A renormalized lower bound for the XXZ chain with three-spin hopping

Each site n ∈ ℤ has a spin ½, with Pauli matrices Xₙ, Yₙ, Zₙ, and

H = Σₙ [XₙXₙ₊₁ + YₙYₙ₊₁ + 0.25 (XₙZₙ₊₁Xₙ₊₂ + YₙZₙ₊₁Yₙ₊₂) − 0.5 ZₙZₙ₊₁].

Bound the ground-state energy per site, e, by consistent marginals that a matrix-product tensor compresses.

Bounds are rounded outwards (lower ones down, upper ones up). Gaps come from the printed numbers.

Turning every second spin by π about z makes the summand −XₙXₙ₊₁ − YₙYₙ₊₁ + 0.25 (XₙZₙ₊₁Xₙ₊₂ + YₙZₙ₊₁Yₙ₊₂) − 0.5 ZₙZₙ₊₁, and all below is in that frame. Take the matrix-product state with A(↑) = [[7, −4], [4, 2]] and A(↓) = [[9, 3], [−3, 5]]. On the entries 11, 12, 22 of a symmetric M, its transfer map M → ΣAMAᵀ is [[130, −2, 25], [1, 34, 7], [25, −14, 29]], with leading eigenvalue 135.72. Contracting with the left and right fixed points [[0.812, −0.021], [−0.021, 0.188]] and [[0.812, 0.021], [0.021, 0.188]] (shown rounded) gives ⟨XₙXₙ₊₁⟩ = 0.73772, ⟨YₙYₙ₊₁⟩ = 0.40402, ⟨XₙZₙ₊₁Xₙ₊₂⟩ = −0.33013, ⟨YₙZₙ₊₁Yₙ₊₂⟩ = −0.07144 and ⟨ZₙZₙ₊₁⟩ = −0.18741, so e ≤ −1.1484. Bond dimension χ = 48 gives e ≤ −1.1642. The best product state found has −1.0282, which puts the correlation energy at about 0.1360. Gaps to −1.1642, in brackets below, are fractions of that.

Minimizing the energy over density matrices of a window whose left and right marginals agree gives e ≥ −1.50001 on 3 sites (247%), −1.260 on 4 (70%), −1.245 on 5 (59%), −1.221 on 6 (42%), −1.197 on 7 (24%) and −1.197 on 8 (24%), the last in 19 s.

Beyond six sites, keep only ω = (1⊗W⊗1)ρ(1⊗W⊗1)ᵀ, of side 4χ², where W sends the inner spins to the product of their matrices: ↑↑ → [[33, −36], [36, −12]], ↑↓ → [[75, 1], [30, 22]], ↓↑ → [[75, −30], [−1, 22]], ↓↓ → [[72, 42], [−42, 16]], and so on. If R and L multiply in one more spin's matrix on the right and on the left, the next length's ω′ ⪰ 0 has tr_right ω′ = (1⊗R)ω(1⊗R)ᵀ and tr_left ω′ = (L⊗1)ω(L⊗1)ᵀ. The state is also averaged over the rotation by π about z, which the six-site ρ must respect. The true state meets all these conditions whatever the tensor, so each entry below is a lower bound on e. A column ends when it stalls, closes the gap or reaches a preset length.

sites | side of ρ | the tensor above | a χ = 3 tensor with energy −1.1601 | a χ = 4 tensor with energy −1.1620
8 | 256 | −1.197 (24%), 0.1 s | −1.197 (24%), 0.3 s | −1.197 (24%), 3 s
12 | 4096 | −1.183 (14%), 0.2 s | −1.177 (9.4%), 1 s | −1.177 (9.4%), 11 s
16 | 65536 | −1.181 (12%), 0.3 s | −1.1728 (6.3%), 2 s | −1.1723 (6.0%), 21 s
24 | 2²⁴ | −1.179 (11%), 0.5 s | −1.1695 (3.9%), 3 s | −1.1683 (3.0%), 44 s
32 | 2³² | −1.179 (11%), 0.7 s | −1.16871 (3.3%), 4 s | not run

Compression leaves a gap of 0.0041 at best in this table, 8.0 times smaller than the 0.0328 of eight full sites. A random χ = 2 tensor gives −1.206 (31%) on 12 sites. Altogether −1.1683 ≤ e ≤ −1.1642. The lower bound comes from the table's entry for 24 sites and χ = 4, and the upper from the state with χ = 48, by separate certificates that are not printed.

uncertified mean, in the turned frame | optimum on 24 sites, χ = 4 | a trial state of large χ
XₙXₙ₊₁ | 0.5803 | 0.5869
YₙYₙ₊₁ | 0.5819 | 0.5698
XₙZₙ₊₁Xₙ₊₂ | −0.2253 | −0.2268
YₙZₙ₊₁Yₙ₊₂ | −0.2235 | −0.2182
ZₙZₙ₊₁ | −0.2122 | −0.2075